Bounds on ground-state correlations in the spinless t–V model on the frustrated diamond chain at n = 1/2

Spinless fermions move on an infinite one-dimensional lattice with sites A, B and C in each cell. Each cell's bonds, with the far end's cell offset in brackets, are of two types:
  α (sides): A–B, A–C, B–A(1), C–A(1), with t = 1, V = 0.5
  β (short diagonals): B–C, with t = 0.8, V = 0.4
Coordination numbers are 4 for A, and 3 for B and C.

  H = Σ_bonds [−t T_ij + V q_i q_j],

with T_ij = c†_i c_j + h.c. and q_i = n_i − ½. There are n = 1/2 fermions per site, or 3/2 per cell, and e is the ground-state energy per site. What can be proved about ⟨q(A0) q(B0)⟩ and ⟨q(A0)⟩ and about other local means, in any ground state averaged over the translations and point symmetries of H? Sites are named by position, so B1 is site B of cell 1.

Bounds and proved ranges are rounded outwards (lower ends down, upper ends up). Percentages and ratios come from the printed numbers.

The state's expectation values (moments) have the given density, and obey four more kinds of constraint. Minimizing and maximizing a mean over all symmetric moments that do so is a semidefinite program, whose dual certifies the range.

Positivity: ⟨O†O⟩ ≥ 0 for every O on one bond, and for all linear combinations of the following. Operators are taken from windows: those of radius 0 to 7, counted in bonds, around the site B0 hold 1, 4, 8, 10, 14, 16, 20 and 22 sites. The largest supplies c_i. That of radius 4 supplies n_i; c†_i c_j; c_i c_j; q_i c_j; q_i c_l. Here a pair i, j is a bond; l is two bonds from i. Adjoints are included. Positivity is also imposed for all O on the sites A0 B0 C0 A1 B1 C1. These involve 731 moments and give e ≥ −0.7148.

Energy: a ground state lies below every trial state. Uncorrelated sites, filled at random, have energy 0. A Hartree–Fock state with about equal densities on equivalent sites gives e ≤ −0.7005. Matrix-product states of bond dimension 16 and 100 give e ≤ −0.7038 and −0.7045. So the moments' energy is held below −0.7045.

Stationarity: ⟨[H, O]⟩ = 0 for every number-conserving O. A search among O of low degree gave 15 independent equations with no new moments, raising the bound to −0.7147. Examples follow.
O = q_k c†_i c_j − h.c., with i = B1, j = A1, k = C1, gives after merging equivalent terms
  −0.025⟨T(A1,B1)⟩ − 2⟨q(A1) q(B1)⟩ + 2⟨q(B1) q(C1)⟩ + ⟨q(A1) T(B1,C1)⟩ − 0.8⟨q(B1) T(A1,C1)⟩ − ⟨q(B1) T(A1,A2)⟩ + ⟨q(B1) T(B0,C1)⟩ + ⟨q(C1) T(B0,B1)⟩ + 0.5⟨q(A1) q(B1) T(C1,A2)⟩ − ⟨T(A1,B1) T(C1,A2)⟩ − 0.5⟨q(B0) q(B1) T(A1,C1)⟩ − 0.5⟨q(B0) q(C1) T(A1,B1)⟩ = 0.
From the best trial state's unrounded means these terms are about −0.01013, 0.12098, −0.08884, −0.03536, 0.07986, 0.05257, 0.02905, 0.02921, −0.01885, −0.14391, −0.00432 and −0.00429, with sum 0.00597. Without stationarity, the moments found at the lowest and highest ⟨q(A0) q(B0)⟩ make it 0.13 and −0.06.
O = c†_i c_j − h.c., with i = B1, j = A1, gives after merging equivalent terms
  −2⟨q(A1)⟩ + 2⟨q(B1)⟩ − 0.8⟨T(A1,B1)⟩ + ⟨T(B1,C1)⟩ − ⟨T(A1,A2)⟩ + ⟨T(B0,B1)⟩ + ⟨T(C0,B1)⟩ − 0.1⟨q(B1) T(A1,C1)⟩ + 0.5⟨q(A1) T(B1,A2)⟩ − 0.5⟨q(B0) T(A1,B1)⟩ − 0.5⟨q(C0) T(A1,B1)⟩ = 0.
From the best trial state's unrounded means these terms are about −0.1131, −0.0566, −0.3240, 0.4435, 0.2288, −0.1027, −0.1035, 0.0100, 0.0380, −0.0082 and −0.0083, with sum 0.0039. Without stationarity, the moments found at the lowest and highest ⟨q(A0) q(B0)⟩ make it −0.05 and 0.09.

Stability: the state is a ground state of H − μN for some chemical potential μ, so ⟨O†[H − μN, O]⟩ ≥ 0. This is imposed for linear combinations of one-site operators from the window of radius 4. Since μ is unknown, they have to conserve N. For Hermitian O it is the sum rule ⟨[O, [H, O]]⟩ ≥ 0:
  O = q(A0) gives 4⟨T(A0,B0)⟩ ≥ 0.

The table has the proved ranges as constraints are added, and then as some are weakened again.
constraints | ⟨q(A0) q(B0)⟩ | ⟨q(A0)⟩ | seconds
single bonds and energy | −0.2500 to 0.0787 | −0.458 to 0.458 | <0.1
positivity and energy | −0.1009 to −0.0428 | −0.074 to 0.179 | 5
+ stationarity | −0.0898 to −0.0452 | −0.053 to 0.158 | 4
+ stability | −0.0898 to −0.0452 | −0.053 to 0.158 | 4
no energy ceiling | −0.1367 to 0.2500 | −0.337 to 0.357 | 3
no energy ceiling and no stability | −0.1367 to 0.2500 | −0.405 to 0.359 | 3
For ⟨q(A0) q(B0)⟩, stationarity narrows the range by 23%. With no ceiling it is 8.7 times as wide. For ⟨q(A0)⟩, stationarity narrows the range by 17%. With no ceiling it is 3.3 times as wide, and there stability cuts 9.2% of the range.

With all constraints, the proved ranges are these, beside uncertified values.
mean | bonds apart | proved range | best trial state | mean field
⟨q(A0)⟩ | 0 | −0.053 to 0.158 | 0.057 | 0.096
⟨q(B0)⟩ | 0 | −0.079 to 0.027 | −0.028 | −0.048
⟨T(B0,C0)⟩ | 1 | 0.295 to 0.634 | 0.444 | 0.495
⟨T(A0,B0)⟩ | 1 | 0.361 to 0.429 | 0.405 | 0.398
⟨T(A0,A1)⟩ | 2 | −0.336 to −0.072 | −0.229 | −0.280
⟨T(B0,C1)⟩ | 2 | −0.362 to 0.191 | −0.103 | −0.115
⟨q(A0) q(B0)⟩ | 1 | −0.0898 to −0.0452 | −0.0605 | −0.0442
⟨q(B0) q(C0)⟩ | 1 | −0.100 to −0.001 | −0.044 | −0.059
⟨q(A0) q(A1)⟩ | 2 | −0.035 to 0.026 | −0.005 | −0.011
⟨q(B0) q(B1)⟩ | 2 | −0.047 to 0.076 | 0.016 | −0.001

The ranges exclude the mean-field value of ⟨q(A0) q(B0)⟩. The energy itself is known to 1.4% of the 0.7045 gained over the uncorrelated sites: −0.7147 ≤ e ≤ −0.7045.